Hydrogen at the focus of a hard spheroid

Let r₁ and r₂ be the distances from z = −1 and z = 1 on the axis. An electron is kept to r₁ + r₂ < 10, with ψ = 0 on the boundary and H = −½∇² − 1/r₂, in atomic units. Enclose E, the lowest level with L_z = 1, in the 3D continuum.

Bounds are rounded outwards (lower ones down, upper ones up), as are the least and greatest ratios before they are added. Gaps come from the printed numbers.

Removing the wall gives E ≥ −1/8. The ball of radius 4 about the nucleus fits inside, so a local-energy bound in it gives E ≤ 0.1436. The ball of radius 6 contains the cavity, so a local-energy bound in it gives E ≥ −0.0556.

With ξ, η = (r₁ ± r₂)/2 and ψ = (x + iy) f(ξ)g(η), 2r₁r₂(H − ε)ψ/ψ = α(ξ) + β(η), where
  αf = (1 − ξ²)f″ − 4ξf′ − (2εξ² + 2ξ)f,
  βg = (η² − 1)g″ + 4ηg′ + (2εη² − 2η)g.
For positive f and g that vanish at the wall, min α + min β ≥ 0 proves E ≥ ε, and max α + max β ≤ 0 proves E ≤ ε, since (H − ε)ψ/ψ then has one sign (Barta). Put ξ = 1 + 4t in f and η = 1 − 2t in g, with derivatives in t from now on. When a quotient's numerator and denominator are expanded in t^j(1 − t)^(n − j), it is a weighted mean of the ratios of their coefficients.

At ε = 0.01:
  αf = −(½t + t²)f″ − (1 + 4t)f′ − (2.02 + 8.16t + 0.32t²)f, and a finite α needs f″(1) = −(10/3)f′(1),
  f = (1 − t)(64 − 80t + 38t² − 7t³) = 64 − 144t + 118t² − 45t³ + 7t⁴,
  α = (14.72 + 5.36t + 11.56t² − 74.34t³ + 44.96t⁴ + 2.24t⁵)/(64 − 80t + 38t² − 7t³),
  with ratios 14.72/64 ≈ 0.2300, 78.96/240 ≈ 0.3290, 180.2/358 ≈ 0.5034, 139.7/267 ≈ 0.5232, 26/100 ≈ 0.2600, 4.5/15 ≈ 0.3000.
  βg = −(t − t²)g″ − (2 − 4t)g′ − (1.98 − 3.92t − 0.08t²)g,
  g = 27 − 24t + 8t² − t³,
  β = (−5.46 + 9.36t − 15.76t² + 13.42t³ − 3.28t⁴ − 0.08t⁵)/(27 − 24t + 8t² − t³),
  with ratios −5.46/27 ≈ −0.2022, −17.94/111 ≈ −0.1616, −32.92/182 ≈ −0.1809, −32.3/149 ≈ −0.2168, −13.58/61 ≈ −0.2226, −1.8/10 ≈ −0.1800.
Since 0.230 − 0.223 > 0, E ≥ 0.01.

At ε = 0.03:
  αf = −(½t + t²)f″ − (1 + 4t)f′ − (2.06 + 8.48t + 0.96t²)f,
  f = (1 − t)(73 − 86t + 37t² − 6t³) = 73 − 159t + 123t² − 43t³ + 6t⁴,
  α = (8.62 − 15.88t + 36.98t² − 50.84t³ + 15.36t⁴ + 5.76t⁵)/(73 − 86t + 37t² − 6t³),
  with ratios 8.62/73 ≈ 0.1181, 27.22/279 ≈ 0.0976, 59.66/423 ≈ 0.1410, 51.02/319 ≈ 0.1599, 4.2/120 ≈ 0.0350, 0/18 ≈ 0.0000.
  βg = −(t − t²)g″ − (2 − 4t)g′ − (1.94 − 3.76t − 0.24t²)g,
  g = 43 − 38t + 13t² − 2t³,
  β = (−7.42 + 5.4t − 3.78t² + 7.64t³ − 4.4t⁴ − 0.48t⁵)/(43 − 38t + 13t² − 2t³),
  with ratios −7.42/43 ≈ −0.1726, −31.7/177 ≈ −0.1791, −56.38/291 ≈ −0.1937, −45.5/239 ≈ −0.1904, −15.96/98 ≈ −0.1629, −3.04/16 ≈ −0.1900.
Since 0.160 − 0.162 < 0, E ≤ 0.03.

Polynomials fitted to flatten α and β do better, and are checked exactly. Numerical solutions guide the fits and each ε. The ranges are taken at ε ≈ E, and gaps are relative to the rise 0.149 above the free level. Degrees 2 and 3 gave no enclosure.
degree | range of α | range of β | lower | upper | relative gap | seconds
4 | 0.051 | 6.5e-5 | 0.0182 | 0.0264 | 0.055 | 0.2
6 | 2.4e-5 | 1.7e-8 | 0.0244167 | 0.0244191 | 1.6e-5 | 0.2
8 | 3.4e-8 | 2.0e-13 | 0.0244177193 | 0.0244177224 | 2.1e-8 | 0.1
α and β approach the separation constants 0.1842 and −0.1842 (uncertified).

Scaling the wall and both foci together:
focus's z | lower | upper
0.7 | 0.30633 | 0.30634
0.9 | 0.08295 | 0.08296
1 | 0.02441 | 0.02442
1.4 | −0.07999 | −0.07998